Rotational levels of ²⁸Si¹²C⁺ up to J = 80

For the ⁴Σ⁻ state of ²⁸Si¹²C⁺, with electron spin ignored, let ρ = r/(1.824 Å) > 0 be the scaled bond length and z = 1 − 1/ρ. At rotational quantum number J, in cm⁻¹,

H_J = 0.6034(−d²/dρ² + J(J + 1)/ρ²) + V, V = 276100z² − 275000z³ − 308000z⁴ − 284000z⁵ + 5100000z⁶.

The constant B = 0.6034 belongs to the reduced mass 8.3979 u. V was fitted to B3LYP/def2-TZVPP energies from 1.58 to 2.24 Å (rms error 3 cm⁻¹ about its unrounded minimum) and made to keep a single well outside that range; the rounded numbers define H_J.

Bound the lowest eigenvalue E(J) for J ≤ 80, and the rotational constant B₀ = 0.6034⟨1/ρ²⟩ of the J = 0 state. All claims are about this model, not about experiment.

Bounds, including the coefficients of linear ones, the range of B₀'s percentage change and any figure marked "at least", are rounded outwards (lower ones down, upper ones up). Gaps and percentages come from the printed numbers.

By Sturm's theorem V ≥ 199900(z − 0.0003)² − 0.07 for all z < 1. The right side is Kratzer's potential, 199900/ρ² − 399680.1/ρ + 199780. Its 1/ρ² term joins the centrifugal one, leaving a Coulomb problem at any J. With g = 199900/0.6034 = 331289.360 and n = ½ + √(g + (J + ½)²),

E(J) ≥ 199900·0.9997²·(1 − g/n²) − 0.07.

At J = 0, n = 576.077632 and E ≥ 346.7; at J = 80, n = 581.679499 and E ≥ 4169.5. The curve 199000z², also under V and with its own g = 329797.812, gives a lower bound β on the next level when n is raised by 1.

Trial functions ρ^p exp(−bρ) have rational moments. For J = 0 take p = 674.75 and b = 673, so that (1349.5 − k)⟨zᵏ⁺¹⟩ = (3.5 − 2k)⟨zᵏ⟩ + k⟨zᵏ⁻¹⟩ and ⟨z⟩ = 0.00259, ⟨z²⟩ = 0.000744450, ⟨z³⟩ = 3.57×10⁻⁶, ⟨z⁴⟩ = 1.65×10⁻⁶, ⟨z⁵⟩ = 5.10×10⁻⁹ and ⟨z⁶⟩ = 6.12×10⁻⁹. The kinetic energy is 0.6034·673²/1348.5 = 202.668 and ⟨V⟩ = 205.543 − 0.983 − 0.509 − 0.001 + 0.031. The sum ε, rounded up below, is an upper bound, and with the variance σ² Temple's lower bound is ε − σ²/(β − ε).

J | Kratzer's bound | p | b | ε | σ² | β | Temple's bound
0 | 346.7 | 674.75 | 673 | 406.75 | 187 | 1035.6 | 406.45
20 | 599.0 | 674.4 | 672 | 658.82 | 187 | 1286.7 | 658.51
40 | 1328.2 | 672.2 | 668 | 1388.37 | 190 | 2012.6 | 1388.06
60 | 2524.0 | 669.14 | 662 | 2587.66 | 193 | 3202.8 | 2587.33
80 | 4169.5 | 664.3 | 653 | 4243.82 | 200 | 4840.5 | 4243.48

At J = 80 the gap between the bounds, relative to the rotational energy 3837, is 1.9% with Kratzer's curve (200 ms) and 0.0089% with Temple's (70 ms, given β). Mixing in the powers ρ^(p−2) to ρ^(p+2) gives [4243.73069, 4243.73087], or 4.7×10⁻⁶% (5 ms, given β, p and b), and with ρ^(p−4) to ρ^(p+4) the gap is 5.2×10⁻⁸% (7 ms). Those nine functions give 406.671737 ≤ E(0) ≤ 406.671738, 658.739717 ≤ E(20) ≤ 658.739718, 1388.289360 ≤ E(40) ≤ 1388.289361, 2587.568716 ≤ E(60) ≤ 2587.568717 and 4243.730844 ≤ E(80) ≤ 4243.730846.

H_J is linear in λ = J(J + 1), so E is a minimum of linear functions and concave in λ. It lies above the chord from λ = 0 to 6480, and below the line given by the J = 0 trial function, whose ⟨1/ρ²⟩ is 1346²/(1349.5·1348.5). For all 81 values of J at once,

406.671 + 0.592138λ ≤ E(J) ≤ 406.75 + 0.60072λ.

At J = 40 (λ = 1640) this reads 1377.77732 ≤ E ≤ 1391.9308. The chord loses 11 there, against 60 for Kratzer's curve.

B₀ is the slope at λ = 0, so it lies between the slopes of the chords on either side. The operator is just as well defined for the unphysical λ = ±¼. Thirteen functions give E ≥ 406.521557969 at λ = −¼, E ≤ 406.671737461 at 0 and E ≥ 406.821916786 at ¼, so 0.60071730 ≤ B₀ ≤ 0.60071797. Zero-point motion thus changes the rotational constant of ²⁸Si¹²C⁺ by −0.4446% to −0.4444%. Dunham's first-order estimate, with ω = 2√(0.6034·276100) and a₁ = −275000/276100 − 2, is B + 3B²(1 + a₁)/ω = 0.6007293, too high by at least 1.1×10⁻⁵.

Concavity also makes the rigid rotor E(0) + B₀λ an upper bound. Its certified excess, beside the usual centrifugal estimate (0.6034²/276100)λ², is:

J | excess | estimate
20 | [0.23328, 0.23357] | 0.232618
40 | [3.5587, 3.5599] | 3.5468
60 | [17.7283, 17.7308] | 17.6647
80 | [55.5889, 55.5934] | 55.373

At J = 80 the estimate is too low by at least 0.21.

Gaps and ratios use the printed bounds unless stated. Intermediate decimals and uncertified values are each rounded from full precision.